Effective mass along ∇x from the ground state's density, in a body-centred cubic lattice with space group I2₁3

In the infinite continuum, H = −∇² + (∇²√ρ)/√ρ has ground state √ρ, where

ρ = 1 + 0.2 C₁ + 0.2 C₂
C₁ = sin(x + y) + sin(x − y) + cyclic
C₂ = cos 2x + cos 2y + cos 2z

For small k along ∇x the lowest band is φ|k|². Bound φ = m/m*, which is also a mean-field condensate's superfluid fraction at this density. “+ cyclic” adds the two images, under x → y → z → x, of all the terms before it in its sum.

Bounds are rounded outwards (lower ones down, upper ones up). Percentages come from the printed numbers.

For periodic u, the state √ρ exp(iκ(x + u)) has energy κ²J, where J = ⟨ρ|∇(x + u)|²⟩ is a mean over the cell. The best u is exact to order κ², so φ = min J. Subdividing the cell proves 0.15 ≤ ρ ≤ 1.85, so φ ≥ 0.15. By Cauchy–Schwarz, any conserved current also gives a lower bound. A uniform one gives φ ≥ 1/⟨1/ρ⟩ ≥ 0.76, and straight streamlines (Leggett) the mean of each line's harmonic mean, φ ≥ 0.88. At fixed x, ρ averages to 1 + 0.2 cos 2x, so the best u(x) gives the harmonic mean of that, φ ≤ 0.980.

Any u has a residual r = ∇·ρ∇(x + u), and correcting it would lower J by exactly ⟨r (−∇·ρ∇)⁻¹ r⟩. Replacing ρ there by its extremes puts the minimum between J − R/0.15 and J − R/1.85, where R = ⟨r (−∇²)⁻¹ r⟩. These 17 waves are needed, with −∇²f = tf:

wave | t | mean square
f₁ = cos x cos y | 2 | 1/4
f₂ = sin x sin z | 2 | 1/4
f₃ = sin 2x | 4 | 1/2
f₄ = cos y sin z | 2 | 1/4
f₅ = sin 2x sin y cos z | 6 | 1/8
f₆ = cos 2x cos y sin z | 6 | 1/8
f₇ = sin x cos 2y sin z | 6 | 1/8
f₈ = cos x sin 2y cos z | 6 | 1/8
f₉ = cos x cos y cos 2z | 6 | 1/8
f₁₀ = sin x sin y sin 2z | 6 | 1/8
f₁₁ = sin 2x cos 2y | 8 | 1/4
f₁₂ = sin 2x cos 2z | 8 | 1/4
f₁₃ = cos 3x cos y | 10 | 1/4
f₁₄ = sin 3x sin z | 10 | 1/4
f₁₅ = cos x cos 3y | 10 | 1/4
f₁₆ = sin x sin 3z | 10 | 1/4
f₁₇ = sin 4x | 16 | 1/2

∇x·∇C₁ = 2 f₁ − 2 f₂ and ∇x·∇C₂ = −2 f₃. So u = 0 has r = 0.4 f₁ − 0.4 f₂ − 0.4 f₃ and R = 0.4²×(1/4)/2 + 0.4²×(1/4)/2 + 0.4²×(1/2)/4 ≈ 0.06000, giving 0.600 ≤ φ ≤ 0.968, which gains nothing from below. Next vary u in f₁, f₂ and f₃.

−∇·(C₁∇f₁) = f₃ + f₄ + 3 f₆ + 3 f₈ + 2 f₁₁
−∇·(C₂∇f₁) = 2 f₉ + 2 f₁₃ + 2 f₁₅
−∇·(C₁∇f₂) = f₃ + f₄ − 3 f₆ + 3 f₁₀ − 2 f₁₂
−∇·(C₂∇f₂) = 2 f₇ + 2 f₁₄ + 2 f₁₆
−∇·(C₁∇f₃) = 2 f₁ + 2 f₂ + 8 f₅ − 6 f₁₃ + 6 f₁₄
−∇·(C₂∇f₃) = 4 f₁₁ + 4 f₁₂ + 4 f₁₇

With coefficients c₁, c₂ and c₃, J = 1 − 0.2 c₁ + 0.2 c₂ + 0.4 c₃ + 0.5 c₁² + 0.2 c₁c₃ + 0.5 c₂² + 0.2 c₂c₃ + 2 c₃². Near its minimum, u = 0.22 f₁ − 0.18 f₂ − 0.1 f₃ has J ≈ 0.9396 and
r = −0.008 f₃ − 0.008 f₄ + 0.16 f₅ − 0.24 f₆ + 0.072 f₇ − 0.132 f₈ − 0.088 f₉ + 0.108 f₁₀ − 0.008 f₁₁ + 0.008 f₁₂ − 0.208 f₁₃ + 0.192 f₁₄ − 0.088 f₁₅ + 0.072 f₁₆ + 0.08 f₁₇.
Then R ≈ 0.00516 (its largest parts being 23% from f₆, 21% from f₁₃ and 18% from f₁₄), so 0.905 ≤ φ ≤ 0.937. The best u has the symmetry of ∇x·∇ρ, and all such waves up to a cutoff give:

symmetrized waves in u | J ≤ | φ ≥ | φ ≤ | width/(1 − φ) | time
4 with t ≤ 4 | 0.940 | 0.904 | 0.937 | 49% | 5 ms
10 with t ≤ 6 | 0.937 | 0.916 | 0.936 | 30% | 4 ms
33 with t ≤ 14 | 0.9337 | 0.9298 | 0.9334 | 5.4% | 1 ms
79 with t ≤ 26 | 0.93289 | 0.93250 | 0.93286 | 0.54% | 5 ms
190 with t ≤ 50 | 0.932806 | 0.932766 | 0.932803 | 0.055% | 8 ms
428 with t ≤ 86 | 0.9327966 | 0.9327940 | 0.9327964 | 0.0036% | 14 ms

So 1.0720453 ≤ m*/m ≤ 1.0720481. Second order in ρ − 1 gives 1 − 0.06000, which is provably too high, by about 11% of 1 − φ.

Changing the modulation gives:

ρ | second order | certified φ
1 + 0.1 C₁ + 0.1 C₂ | 0.9850 | [0.9846, 0.9847]
1 + 0.2 C₂ | 0.9800 | [0.9793, 0.9794]
1 + 0.2 C₁ | 0.9600 | [0.9574, 0.9575]